Temple–Kato bounds from the top down for a particle on the 3-sphere

(a) A particle on the unit 3-sphere has H = −∇² + V with V = −(1/4) cos θ + (1/2) cos²θ (ħ²/2m = 1), where θ is the angle from a pole. E₀ < E₁ < … are its levels among functions of θ alone. Starting from a crude lower bound on E₂, enclose E₁ and then E₀.
(b) As in (a), with V = −cos θ + (1/2) cos²θ.
(c) As in (a), with V = −2 cos θ + (1/2) cos²θ.

Bounds are rounded outwards (lower ones down, upper ones up), and energy variances are rounded up. Gaps and percentages come from the rounded numbers as printed.

(a) Here ∇²ψ = ψ″ + 2ψ′ cot θ, with weight sin²θ. With c = cos θ ∈ [−1, 1], V = c²/2 − c/4.

Without V, level n is n(n + 2). Since
  V + 1/32 = c²/2 − c/4 + 1/32 = (1/2)(c − 1/4)² ≥ 0
min–max gives E₂ ≥ 8 − 1/32 = 255/32 > 23/3.

Write η for a state's mean energy and σ² for its variance. For χ = −1/30 + c + c²/15, (H − 3)χ = c⁴/30 + 29c³/60 + c²/15 + c/120 − 1/30. Averaging over the normalized measure, ⟨cⁿ⁺²⟩/⟨cⁿ⟩ = (n + 1)/(n + 4) and odd moments vanish, so ⟨c²⟩ = 1/4, ⟨c⁴⟩ = 1/8, ⟨c⁶⟩ = 5/64 and ⟨c⁸⟩ = 7/128. Then
  ‖χ‖² = ⟨c⁴/225 + 2c³/15 + 224c²/225 − c/15 + 1/900⟩ = 1/1800 + 56/225 + 1/900 = 451/1800
  (χ, (H − 3)χ) = ⟨c⁶/450 + 59c⁵/900 + 73c⁴/150 + 23c³/450 + 7c²/1800 − 121c/3600 + 1/900⟩ = 1/5760 + 73/1200 + 7/7200 + 1/900 = 1817/28800
  ‖(H − 3)χ‖² = ⟨c⁸/900 + 29c⁷/900 + 857c⁶/3600 + 13c⁵/200 + 37c⁴/3600 − 7c³/225 − 7c²/1600 − c/1800 + 1/900⟩ = 7/115200 + 857/46080 + 37/28800 − 7/6400 + 1/900 = 511/25600
so η₁ = 3 + (1817/28800)/(451/1800) = 23465/7216 and σ₁² = (511/25600)/(451/1800) − (1817/7216)² < 0.0163. As (H − E₁)(H − 23/3) ≥ 0, E₁ ≥ 23465/7216 − 0.0163/(23/3 − 23465/7216) > 3.2481.

Now E₁ ≥ 16/5 serves in Temple's inequality for the lowest level. For ψ = 1 + c/8, Hψ = c³/16 + 15c²/32 + c/8. With the same moments,
  ‖ψ‖² = ⟨c²/64 + c/4 + 1⟩ = 1/256 + 1 = 257/256
  (ψ, Hψ) = ⟨c⁴/128 + 31c³/256 + 31c²/64 + c/8⟩ = 1/1024 + 31/256 = 125/1024
  ‖Hψ‖² = ⟨c⁶/256 + 15c⁵/256 + 241c⁴/1024 + 15c³/128 + c²/64⟩ = 5/16384 + 241/8192 + 1/256 = 551/16384
so η = (125/1024)/(257/256) = 125/1028 and σ² = (551/16384)/(257/256) − (125/1028)² < 0.0188. Thus E₀ ≥ 125/1028 − 0.0188/(16/5 − 125/1028) > 0.1154.

Since E₀ ≤ 125/1028, also (H − 125/1028)(H − E₁) ≥ 0, and χ gives Kato's E₁ ≤ 23465/7216 + 0.0163/(23465/7216 − 125/1028) < 3.2571.

So 0.1154 ≤ E₀ ≤ 0.1216, a gap of 4.2% of the zero-point energy (0.149). Numerically (uncertified) E₀ ≈ 0.11824. On the same scale the lower bound misses it by 1.9%, and the upper by 2.3%. The interval 3.2481 ≤ E₁ ≤ 3.2571, around the numerical 3.25039, is 0.29% of the numerical spacing.

(b) With c = cos θ ∈ [−1, 1], V = c²/2 − c.

Without V, level n is n(n + 2). Since
  V + 1/2 = c²/2 − c + 1/2 = (1/2)(1 − c)² ≥ 0
min–max gives E₂ ≥ 8 − 1/2 = 15/2.

For χ = −2/15 + c + c²/5, (H − 3)χ = c⁴/10 + 3c³/10 − c²/15 + 2c/15. Averaging over the normalized measure, ⟨cⁿ⁺²⟩/⟨cⁿ⟩ = (n + 1)/(n + 4) and odd moments vanish, so ⟨c²⟩ = 1/4, ⟨c⁴⟩ = 1/8, ⟨c⁶⟩ = 5/64 and ⟨c⁸⟩ = 7/128. Then
  ‖χ‖² = ⟨c⁴/25 + 2c³/5 + 71c²/75 − 4c/15 + 4/225⟩ = 1/200 + 71/300 + 4/225 = 467/1800
  (χ, (H − 3)χ) = ⟨c⁶/50 + 4c⁵/25 + 41c⁴/150 − 2c³/25 + 32c²/225 − 4c/225⟩ = 1/640 + 41/1200 + 8/225 = 2053/28800
  ‖(H − 3)χ‖² = ⟨c⁸/100 + 3c⁷/50 + 23c⁶/300 − c⁵/75 + 19c⁴/225 − 4c³/225 + 4c²/225⟩ = 7/12800 + 23/3840 + 19/1800 + 1/225 = 827/38400
so η₁ = 3 + (2053/28800)/(467/1800) = 24469/7472 and σ₁² = (827/38400)/(467/1800) − (2053/7472)² < 0.00752. As (H − E₁)(H − 15/2) ≥ 0, E₁ ≥ 24469/7472 − 0.00752/(15/2 − 24469/7472) > 3.27297.

Now E₁ ≥ 13/4 serves in Temple's inequality for the lowest level. For ψ = 1 + c/3, Hψ = c³/6 + c²/6. With the same moments,
  ‖ψ‖² = ⟨c²/9 + 2c/3 + 1⟩ = 1/36 + 1 = 37/36
  (ψ, Hψ) = ⟨c⁴/18 + 2c³/9 + c²/6⟩ = 1/144 + 1/24 = 7/144
  ‖Hψ‖² = ⟨c⁶/36 + c⁵/18 + c⁴/36⟩ = 5/2304 + 1/288 = 13/2304
so η = (7/144)/(37/36) = 7/148 and σ² = (13/2304)/(37/36) − (7/148)² = 285/87616. Thus E₀ ≥ 7/148 − (285/87616)/(13/4 − 7/148) = 117/2528 > 0.04628.

Since E₀ ≤ 7/148, also (H − 7/148)(H − E₁) ≥ 0, and χ gives Kato's E₁ ≤ 24469/7472 + 0.00752/(24469/7472 − 7/148) < 3.27709.

So 0.04628 ≤ E₀ ≤ 0.04730, a gap of 0.19% of the zero-point energy (0.547). Numerically (uncertified) E₀ ≈ 0.046653. On the same scale the lower bound misses it by 0.068%, and the upper by 0.12%. The interval 3.27297 ≤ E₁ ≤ 3.27709, around the numerical 3.274656, is 0.13% of the numerical spacing.

(c) With c = cos θ ∈ [−1, 1], V = c²/2 − 2c.

Without V, level n is n(n + 2). Since
  V + 3/2 = c²/2 − 2c + 3/2 = (1 − c)(3/2 − c/2) ≥ 0
min–max gives E₂ ≥ 8 − 3/2 = 13/2.

For χ = −1/4 + c + 2c²/5, (H − 3)χ = c⁴/5 − 3c³/10 − c²/8 + c/2 − 1/20. Averaging over the normalized measure, ⟨cⁿ⁺²⟩/⟨cⁿ⟩ = (n + 1)/(n + 4) and odd moments vanish, so ⟨c²⟩ = 1/4, ⟨c⁴⟩ = 1/8, ⟨c⁶⟩ = 5/64 and ⟨c⁸⟩ = 7/128. Then
  ‖χ‖² = ⟨4c⁴/25 + 4c³/5 + 4c²/5 − c/2 + 1/16⟩ = 1/50 + 1/5 + 1/16 = 113/400
  (χ, (H − 3)χ) = ⟨2c⁶/25 + 2c⁵/25 − 2c⁴/5 + 3c³/20 + 409c²/800 − 7c/40 + 1/80⟩ = 1/160 − 1/20 + 409/3200 + 1/80 = 309/3200
  ‖(H − 3)χ‖² = ⟨c⁸/25 − 3c⁷/25 + c⁶/25 + 11c⁵/40 − 487c⁴/1600 − 19c³/200 + 21c²/80 − c/20 + 1/400⟩ = 7/3200 + 1/320 − 487/12800 + 21/320 + 1/400 = 453/12800
so η₁ = 3 + (309/3200)/(113/400) = 3021/904 and σ₁² = (453/12800)/(113/400) − (309/904)² < 0.00844. As (H − E₁)(H − 13/2) ≥ 0, E₁ ≥ 3021/904 − 0.00844/(13/2 − 3021/904) > 3.339141.

Now E₁ ≥ 10/3 serves in Temple's inequality for the lowest level. For ψ = 1 + 3c/5 + 2c²/25, Hψ = c⁴/25 + 7c³/50 − 3c²/50 − c/5 − 4/25. With the same moments,
  ‖ψ‖² = ⟨4c⁴/625 + 12c³/125 + 13c²/25 + 6c/5 + 1⟩ = 1/1250 + 13/100 + 1 = 2827/2500
  (ψ, Hψ) = ⟨2c⁶/625 + 22c⁵/625 + 149c⁴/1250 + 11c³/125 − 241c²/1250 − 37c/125 − 4/25⟩ = 1/4000 + 149/10000 − 241/5000 − 4/25 = −3861/20000
  ‖Hψ‖² = ⟨c⁸/625 + 7c⁷/625 + 37c⁶/2500 − 41c⁵/1250 − 163c⁴/2500 − 13c³/625 + 37c²/625 + 8c/125 + 16/625⟩ = 7/80000 + 37/32000 − 163/20000 + 37/2500 + 16/625 = 5359/160000
so η = (−3861/20000)/(2827/2500) = −351/2056 and σ² = (5359/160000)/(2827/2500) − (351/2056)² < 0.000475. Thus E₀ ≥ −351/2056 − 0.000475/(10/3 + 351/2056) > −0.170856.

Since E₀ ≤ −351/2056, also (H + 351/2056)(H − E₁) ≥ 0, and χ gives Kato's E₁ ≤ 3021/904 + 0.00844/(3021/904 + 351/2056) < 3.344217.

So −0.170856 ≤ E₀ ≤ −0.170719, a gap of 0.010% of the zero-point energy (1.33). Numerically (uncertified) E₀ ≈ −0.1707932. On the same scale the lower bound misses it by 0.0047%, and the upper by 0.0056%. The interval 3.339141 ≤ E₁ ≤ 3.344217, around the numerical 3.3406976, is 0.14% of the numerical spacing.